Temple and Schur bounds for Cu₄ as a butterfly

All 4 sites are Cu²⁺ (s = 1/2). H = Σ J Sᵢ·Sⱼ over 5 bonds (model values, cm⁻¹):
J = 44 on 2–3, 2–4
J = 40 on 1–3, 1–4
J = −18 on 1–2
Bound E(S), the lowest energy of total spin S, and find the ground state's spin.

Bounds are rounded outwards (lower ones down, upper ones up), and the terms of Schur's sum are rounded up. Errors and differences come from the printed numbers.

With S(…) summing spins, H is H₀ = −18 S₁·S₂ + 40 S(1,2)·S(3,4) plus V = 4 S₂·S₃ + 4 S₂·S₄. If S(1,2) and S(3,4) have spins a and b, H₀ has Kambe's levels ε = −29 a(a+1) − 20 b(b+1) + 20 S(S+1) + 13.5. Piece by piece,
  4 S₂·S(3,4) ≥ −4×(1/2)×(1 + 1) = −4
So V ≥ −4.

By Weyl, a sector's nth level is at least its nth ε − 4; ρ is this bound for n = 2. Its first Kambe state has ⟨H⟩ = η ≥ E, where each bond of V adds J × projection factors × the dot product of the groups it joins. V's squared elements w to other states follow from 6j symbols, and only nonzero ones are listed. Temple gives E ≥ η − Σw/(ρ − η) if η < ρ. The Schur complement gives E ≥ L if L < ρ and Σ w/(ε − 4 − L) ≤ η − L.

S = 1, 3 multiplets: (a, b) = (1, 1) at ε = −44.5, (1, 0) at −4.5, (0, 1) at 13.5.
  η = −44.5 + 4×(1/2)×(1/2)×(−1) + 4×(1/2)×(1/2)×(−1) = −46.5, and ρ = −8.5.
  To (0, 1) at 13.5: w = (4 + 4)²×1/8 = 8
  Temple: E ≥ −46.5 − 8/38 ≥ −46.711.
  Schur: L = −46.6425 works, as 8/56.1425 ≤ 0.1425 ≤ 0.1425.

S = 0, 2 multiplets: (a, b) = (1, 1) at ε = −84.5, (0, 0) at 13.5.
  η = −84.5 + 4×(1/2)×(1/2)×(−2) + 4×(1/2)×(1/2)×(−2) = −88.5, and ρ = 9.5.
  Every w vanishes, so E = η.

Diagonalization certifies −46.6331 ≤ E(1) ≤ −46.6330. Errors from that upper end, relative to η − E ≈ −46.5 + 46.633 = 0.133, with Schur and Ritz keeping the lowest Kambe states exactly:
  Weyl: ≥ −48.5 (1404%)
  Temple: ≥ −46.711 (59%)
  1 to 2 states: ≥ −46.6425 (7.1%), ≤ −46.5 (100%)
With the true second level, about −4.500, in place of ρ, Temple's formula would give −46.5 − 8/42 ≈ −46.690, an error of 43%.

For other spins Weyl gives E(2) ≥ 31.5 from (1, 1). So S = 0 is lowest, by between −46.6331 + 88.5 = 41.8669 and −46.633 + 88.5 = 41.867 cm⁻¹.